Temple's bound for H₈⁷⁺ as a piece of the face-centred cubic lattice

Nuclei 1–8, each of charge 1, are fixed at (0,0,1), (0,1,0), (0,2,1), (1,0,0), (1,2,0), (2,0,1), (2,2,1) and (3,1,1), in units of 1.5/√2. An electron in ℝ³, at distances r₁, …, r₈ from them, has H = −½Δ − 1/r₁ − … − 1/r₈ in atomic units. We enclose its ground energy E from a trial function's mean ⟨H⟩ and variance σ².

Bounds are rounded outwards (lower ones down, upper ones up), and gaps come from the printed numbers. Each basis's ⟨H⟩ and Eckart's numerator are rounded up, and ρ and Eckart's denominator down.

The point group Cs makes the sites within {1,3}, {4,5} and {6,7} equivalent. The distances, which the sums use unrounded, are
site | to 1 | to 2 | to 3 | to 4 | to 5 | to 6 | to 7 | to 8 | others' charge/distance, summed | ⟨H⟩ in its 1s orbital
1 | 0 | 1.5 | 2.12 | 1.5 | 2.60 | 2.12 | 3 | 3.35 | 3.29 | −3.57
2 | 1.5 | 0 | 1.5 | 1.5 | 1.5 | 2.60 | 2.60 | 3.35 | 3.73 | −3.89
4 | 1.5 | 1.5 | 2.60 | 0 | 2.12 | 1.5 | 2.60 | 2.60 | 3.63 | −3.83
6 | 2.12 | 2.60 | 3 | 1.5 | 2.60 | 0 | 2.12 | 1.5 | 3.38 | −3.65
8 | 3.35 | 3.35 | 3.35 | 2.60 | 2.60 | 1.5 | 1.5 | 0 | 3.00 | −3.31

The ground state has no node, so the group leaves it unchanged, and all trial functions below are invariant too. If ρ is at most the next level of that symmetry, then ⟨(H−E)(H−ρ)⟩ ≥ 0, so E ≥ ⟨H⟩ − σ²/(ρ − ⟨H⟩) once ⟨H⟩ < ρ. Birman–Schwinger with N Sturmian shells on each of the 8 sites and a bounded tail certifies these floors under the first three such levels:
N | lowest | second | third | time
2 | −5.93 | −5.74 | −5.54 | 20 ms
4 | −4.68 | −4.03 | −3.53 | 40 ms
6 | −4.62 | −3.91 | −3.38 | 0.1 s
8 | −4.61 | −3.89 | −3.37 | 0.7 s
9 | −4.602 | −3.881 | −3.360 | 1.6 s
So take ρ = −3.89.

As a first trial function u, add up
5e^(−1.5rᵢ²) for i = 1,3;
e^(−0.2r₂²) + 10e^(−1.5r₂²);
8e^(−1.5rᵢ²) for i = 4,5;
e^(−0.2rᵢ²) + 4e^(−1.5rᵢ²) for i = 6,7;
−e^(−0.2r₈²) + e^(−1.5r₈²).
With T = −½Δ and V = T − H, normalized u has ⟨T⟩ = 0.898, ⟨V⟩ = 5.258, ‖Tu‖² = 2.52, 2⟨Tu,Vu⟩ = 11.77 and ⟨V²⟩ = 29.68. So ⟨H⟩ is in [−4.360, −4.359] and σ² = ‖Hu‖² − ⟨H⟩² ≈ 2.52 − 11.77 + 29.68 − 19.00, from unrounded integrals, is at most 1.43, which gives E ≥ −4.360 − 1.43/0.469 ≥ −7.41.

Now give each site Gaussians with exponents 0.04×2.5ʲ, j = 0–31 for s, 1–10 for p, 1–6 for d and 2–4 for f, and keep their combinations of that symmetry; the interval integrals take 24 s. Temple uses the Ritz vector, and Lehmann's bound is Temple's maximized over the basis, which grows in j or in angular momentum, whichever gives the smaller σ². The split is the percentage of σ² within 0.1 of a site, from 0.1 to 1, and beyond 1 (uncertified).
basis | size | ⟨H⟩ | σ² ≤ | split | Temple | Lehmann | its gap/(−E)
s, j≤3 | 20 | −4.431 | 1.02 | 31/51/18 | −6.32 | −6.24 | 39%
s, j≤6 | 35 | −4.477 | 0.642 | 48/33/19 | −5.58 | −5.50 | 22%
sp, j≤6 | 113 | −4.591 | 0.333 | 83/13/4 | −5.07 | −5.03 | 9.5%
sp, j≤10 | 185 | −4.593 | 0.0807 | 73/12/15 | −4.71 | −4.71 | 2.5%
sp, j≤15 | 210 | −4.5933 | 0.0278 | 23/35/42 | −4.633 | −4.628 | 0.75%
spd, j≤15 | 336 | −4.59731 | 0.00643 | 94/4/2 | −4.6065 | −4.6061 | 0.19%
spd, j≤20 | 361 | −4.59731 | 0.00106 | 61/23/16 | −4.5989 | −4.5987 | 0.030%
spd, j≤25 | 386 | −4.597310 | 0.000500 | 18/49/33 | −4.59802 | −4.59785 | 0.012%
spdf, j≤25 | 473 | −4.597337 | 0.000123 | 55/30/15 | −4.59752 | −4.59750 | 0.0035%
spdf, j≤31 | 503 | −4.5973375 | 6.43×10⁻⁵ | 13/58/29 | −4.597429 | −4.597414 | 0.0017%
In the last row Temple's bound is 6.43×10⁻⁵/0.707 ≈ 9.1×10⁻⁵ under ⟨H⟩, and beats the Sturmian floor −4.602.

Raising the top exponent from 37253 to 3.6×10⁶ divides σ² by 6.1 and lifts Temple's bound by 0.0076, while the unrounded ⟨H⟩ moves by 6×10⁻⁹. A missing cusp costs variance in proportion to (charge × ψ)² at the site. The best ψ has |ψ| = 0.24 at {1,3}, |ψ| = 0.43 at {2}, |ψ| = 0.36 at {4,5}, |ψ| = 0.21 at {6,7} and |ψ| = 0.094 at {8}, which, counting every site, predicts shares of 18%, 28%, 40%, 13% and 1% (rounded to total 100%); within 0.1 of the sites, the row spd, j≤15 has 18%, 28%, 39%, 13% and 2% (rounded to total 100%).

Leaving out some of the 503 functions moves the two unrounded bounds as follows:
left out | ⟨H⟩ rises by | Lehmann falls by
j>10 | 5.7×10⁻⁶ | 0.078
exponents up to 0.1 | 1.9×10⁻⁷ | 2.4×10⁻⁶
p | 0.0013 | 0.023
d | 0.00077 | 0.0071
f | 2.7×10⁻⁵ | 0.00035
those on {1,3} | 0.0054 | 0.021
those on {2} | 0.0074 | 0.016
those on {4,5} | 0.012 | 0.22
those on {6,7} | 0.0046 | 0.0058
those on {8} | 0.00049 | 0.0010

The second level's floor from N = 2, −5.74, is under E itself and can't serve as ρ. With ρ = −4.03 from N = 4, Temple's last gap would be 0.00011 in place of 9.1×10⁻⁵. Lehmann's method with two levels under ρ = −3.36 gives E ≥ −4.597381. Its floor for the second level of this symmetry, with the second Ritz value, puts that level in [−3.87322, −3.87308], which is [0.72411, 0.72431] above E. By Eckart's inequality, at most (⟨H⟩ − E)/(ρ − E) ≤ 4.4×10⁻⁵/0.707 ≤ 6.3×10⁻⁵ of the last Ritz vector's squared norm lies outside the true state. Altogether −4.597381 ≤ E ≤ −4.5973375.